Free energy of the hard-core lattice gas on the triangular lattice with third neighbours

The infinite triangular lattice with third neighbours has a site at each integer (x,y). Bonds join sites that differ by (1,0), (0,1), (2,0), (1,−1), (0,2) or (2,−2). Each site holds n = 0 or 1 particles. The Boltzmann weight has a factor (1 − nᵢnⱼ) for each bond and (2/3)^nᵢ for each site. Z sums these weights on a box of N sites with free boundaries. Bound p = lim (ln Z)/N, which is −βf per site.

Bounds are rounded outwards (lower ones down, upper ones up). Gaps and percentages come from the printed numbers, unless stated otherwise.

Label sublattices by x − y mod 3, and give the states 0, 1 independent probabilities (1, 0) on sublattice 0 and sublattice 1; (3/5, 2/5) on sublattice 2, which breaks no exclusion. By Gibbs–Bogoliubov, p is at least any state's entropy plus its mean log weight, here 0.2243 + (2/15) ln(2/3), so p ≥ 0.1702.

Order the sites by y, then x, and write the weight as a product of one factor W per site, which depends on that site and on a few earlier ones, its shield. Summing over the last site turns its W into a number R(shield), and so on backwards, so each site multiplies Z by between min R and max R. Moving a positive factor from some sites in one W to their translates in another leaves p unchanged, and can make R more even. Site 0 is the origin, and its shield is the first k of 1, 2, … = (−1,0), (−2,0), (1,−1), (0,−1), (2,−2), (0,−2), (2,−1), (3,−1), (3,−2), (−1,−1), (4,−2), (1,−2), (4,−1), (−3,0). States that break an exclusion within the shield cannot occur, and are left out.

With nothing moved, only the sites that interact with site 0 matter.
With the exclusion already obeyed on 1–2, 1–4, 3–4, 3–5, 2–6, 4–6 and 5–6, W = (1 − n₀n₁)(1 − n₀n₂)(1 − n₀n₃)(1 − n₀n₄)(1 − n₀n₅)(1 − n₀n₆) · (2/3)^n₀, so R(000000) = 1 + 2/3 = 5/3, and otherwise R = 1.
Hence 1 ≤ e^p ≤ 5/3, and 0.000 ≤ p ≤ 0.511.

At k = 6, move factors from 5 to 0 and 6 to 0.
With the exclusion already obeyed on 1–2, 1–4, 3–4, 3–5, 2–6, 4–6 and 5–6, W = (1 − n₀n₁)(1 − n₀n₂)(1 − n₀n₃)(1 − n₀n₄)(1 − n₀n₅)(1 − n₀n₆) · (2/3)^n₀ · (3/4)^(2n₀ − n₅ − n₆), so R(000000) = 1 + 3/8 = 11/8, R(000100) = R(001000) = R(010000) = R(010100) = R(011000) = R(100000) = R(101000) = 1, and otherwise R = 4/3.
Hence 1 ≤ e^p ≤ 11/8, and 0.000 ≤ p ≤ 0.319.

Next, arbitrary moved factors are optimized for each side separately, the lower one by a local search. The upper bound is then the Markov entropy decomposition, which replaces the entropy per site by that of a site given its shield. Gaps are relative to Δ ≈ 0.211, the midpoint of the best bounds.
k | shield states | p ≥ | p ≤ | gap/Δ | time
6 | 17 | 0.191 | 0.308 | 55% | 0.1 s
7 | 22 | 0.191 | 0.255 | 30% | 0.1 s
8 | 34 | 0.191 | 0.251 | 28% | 0.1 s
9 | 46 | 0.191 | 0.249 | 27% | 0.1 s
10 | 52 | 0.196 | 0.249 | 25% | 0.1 s
11 | 71 | 0.197 | 0.232 | 17% | 0.2 s
12 | 86 | 0.201 | 0.219 | 8.5% | 0.2 s
13 | 121 | 0.202 | 0.219 | 8.1% | 0.2 s
14 | 182 | 0.203 | 0.219 | 7.6% | 0.3 s

Adding (1,−2) at k = 12 divides the gap by 1.9. The Bethe approximation, 0.2203, lies 0.62% of Δ above the best upper bound. At k = 14, the upper bound is 0.511 with nothing moved, 0.308 with one-site factors, 0.228 with pairs and 0.219 with triples, as with all factors. Leaving one site that doesn't interact with site 0 out of the k = 14 shield raises the unrounded upper bound by these shares of Δ: (2,−1) 12%, (3,−1) 0.015%, (3,−2) 3.8%, (−1,−1) 6.2%, (4,−2) 4.6%, (1,−2) 5.9%, (4,−1) 0.015%, (−3,0) 0.11%.

The local distribution that attains the k = 14 upper bound has, uncertified, ⟨nᵢ⟩ = 0.119, against 0.133 in the product state. With the weight (2/3)^(nᵢ) changed to w^(nᵢ), w = 1/2 gives p ≤ 0.187 and w = 8/9 gives p ≤ 0.256. As p is convex in ln w, with slope ⟨nᵢ⟩, chords to p ≥ 0.203 prove 0.05 ≤ ⟨nᵢ⟩ ≤ 0.19, averaged over sites. For the entropy s = p − ⟨nᵢ⟩ ln(2/3) that means 0.223 ≤ s ≤ 0.297, out of ln 2 = 0.693.